A wire network of eight cells at flux 1/12 per square

· · · 1 ·
2 3 4 4 5
2 6 7 · ·
2 8 8 · ·

Equal digits mark the unit squares of one cell, and thin wires follow the cells' outlines. With f = 1/12 flux quanta per square, bound the lowest eigenvalue λ of (−i d/ds − a)², where a is the vector potential along a wire and junctions are Kirchhoff. In a superconductor, λ sets the Little–Parks shift of Tc.

Bounds are rounded outwards (lower ones down, upper ones up). Percentages come from the printed bounds.

From the picture's lower left corner, the junctions are at A(1, 3), B(2, 3), C(3, 3), D(4, 3), E(1, 2), F(2, 2), G(3, 2), H(4, 2), I(1, 1), J(2, 1), K(3, 1), L(1, 0). A ring of length P whose flux is δ from an integer costs at least (2πδ/P)². Share out each wire's kinetic energy among rings:

cells enclosed | wires | P | flux | level | share | share×level ≥
1 | CD CD′ | 4 | 1/12 | π²/576 | 1/2 | 0.0085
5 | DH DH′ | 4 | 1/12 | π²/576 | 1/2 | 0.0085
2, 6, 8 | AE AL EF FJ JK KL | 12 | 1/2 | π²/144 | 1/3 | 0.0228
2, 3, 6, 7 | AB AL BF FG GK IJ IL JK | 12 | 1/2 | π²/144 | 1/3 | 0.0228
4, 6, 7, 8 | BC BF CD DH EF EI GH GK IL KL | 12 | 1/2 | π²/144 | 1/3 | 0.0228
1, 3, 4, 5, 6 | AB AE BC CD′ DH′ EI FG FJ GH IJ | 14 | 1/2 | π²/196 | 1/3 | 0.0167
1, 3, 4, 6, 7 | AB AE BC CD′ DH EI GH GK IJ JK | 12 | 1/2 | π²/144 | 1/6 | 0.0114
3, 4, 5, 6, 7 | AB AE BC CD DH′ EI GH GK IJ JK | 12 | 1/2 | π²/144 | 1/6 | 0.0114

No wire's shares may exceed 1 in all, and each wire collects share×level from every ring through it. The phase θ is for later.

wire | cells beside it | ℓ | θ = 2πf∫x dy | share used | cost per probability
AB | 3 | 1 | 0 | 1 | 0.0228 + 0.0167 + 0.0114 + 0.0114 = 0.0623
AE | 2, 3 | 1 | −π/6 | 1 | 0.0228 + 0.0167 + 0.0114 + 0.0114 = 0.0623
AL | 2 | 5 | 0 | 2/3 | 0.0228 + 0.0228 = 0.0456
BC | 4 | 1 | 0 | 1 | 0.0228 + 0.0167 + 0.0114 + 0.0114 = 0.0623
BF | 3, 4 | 1 | −π/3 | 2/3 | 0.0228 + 0.0228 = 0.0456
CD | 1, 4 | 1 | 0 | 1 | 0.0085 + 0.0228 + 0.0114 = 0.0427
CD′ | 1 | 3 | −π/6 | 1 | 0.0085 + 0.0167 + 0.0114 = 0.0366
DH | 4, 5 | 1 | −2π/3 | 1 | 0.0085 + 0.0228 + 0.0114 = 0.0427
DH′ | 5 | 3 | −5π/6 | 1 | 0.0085 + 0.0167 + 0.0114 = 0.0366
EF | 3, 6 | 1 | 0 | 2/3 | 0.0228 + 0.0228 = 0.0456
EI | 2, 6 | 1 | −π/6 | 1 | 0.0228 + 0.0167 + 0.0114 + 0.0114 = 0.0623
FG | 4, 7 | 1 | 0 | 2/3 | 0.0228 + 0.0167 = 0.0395
FJ | 6, 7 | 1 | −π/3 | 2/3 | 0.0228 + 0.0167 = 0.0395
GH | 4 | 1 | 0 | 1 | 0.0228 + 0.0167 + 0.0114 + 0.0114 = 0.0623
GK | 7 | 1 | −π/2 | 1 | 0.0228 + 0.0228 + 0.0114 + 0.0114 = 0.0684
IJ | 6, 8 | 1 | 0 | 1 | 0.0228 + 0.0167 + 0.0114 + 0.0114 = 0.0623
IL | 2, 8 | 1 | −π/6 | 2/3 | 0.0228 + 0.0228 = 0.0456
JK | 7, 8 | 1 | 0 | 1 | 0.0228 + 0.0228 + 0.0114 + 0.0114 = 0.0684
KL | 8 | 3 | −π/2 | 2/3 | 0.0228 + 0.0228 = 0.0456

The cheapest wire bounds the whole, so λ ≥ 0.0366, set by CD′ and DH′. From above, London's trial state has constant modulus. If its phase winds (0, 0, 0, 0, 0, 0, 0, 0) times around the cells, its loop currents 2πj obey Kirchhoff's equations, with lengths as resistances and winding − flux as the source:

4j₁ − j₄ = −1/12
8j₂ − j₃ − j₆ − j₈ = −1/4
−j₂ + 4j₃ − j₄ − j₆ = −1/12
−j₁ − j₃ + 6j₄ − j₅ − j₇ = −1/6
−j₄ + 4j₅ = −1/12
−j₂ − j₃ + 4j₆ − j₇ − j₈ = −1/12
−j₄ − j₆ + 4j₇ − j₈ = −1/12
−j₂ − j₆ − j₇ + 6j₈ = −1/6

Thus j ≈ (−0.0371, −0.0600, −0.0746, −0.0653, −0.0371, −0.0898, −0.0759, −0.0654), and Σj×(right side) ≈ 0.06299. Times 4π², over the total length 29, this gives λ ≤ 0.08575. The windings (0, 1, 0, 0, 0, 0, 0, 0) give the next-lowest value, 0.1213.

Solving on each wire gives an exact count. The levels below k² number Σ⌊kℓ/π⌋ plus the negative pivots of the Hermitian matrix with diagonal Σ cot kℓ and off-diagonals −Σexp(iθ)/sin kℓ.

Here every kℓ is below π, so only the pivots count.

k | pivots, A to L | count
0.2744 | 7.31, 8.79, 6.48, 5.23, 8.24, 9.37, 9.20, 1.57, 8.15, 5.61, 0.753, 0.0051 | 0
0.2745 | 7.30, 8.79, 6.48, 5.22, 8.23, 9.36, 9.20, 1.57, 8.15, 5.61, 0.745, −0.015 | 1

The count gives 0.075295 ≤ λ ≤ 0.075351. The rings reach 49% of that upper bound, and London's exceeds it by 14%.

The three methods at this and other fields:

flux f | rings' bound, best shares | λ | London's bound | windings
1/12 | 0.0387 | 0.075295 to 0.075351 | 0.0858 | (0, 0, 0, 0, 0, 0, 0, 0)
1/6 | 0.0752 | 0.150 to 0.151 | 0.185 | (0, 1, 0, 1, 0, 0, 0, 0)
1/4 | 0.0680 | 0.140 to 0.141 | 0.183 | (0, 1, 0, 1, 0, 0, 0, 1)
1/3 | 0.0403 | 0.143 to 0.144 | 0.264 | (0, 1, 0, 1, 0, 0, 0, 1)
5/12 | 0.0609 | 0.144 to 0.145 | 0.317 | (0, 1, 0, 1, 0, 1, 0, 1)
1/2 | 0.111 | 0.162 to 0.163 | 0.408 | (0, 1, 1, 1, 0, 0, 1, 1)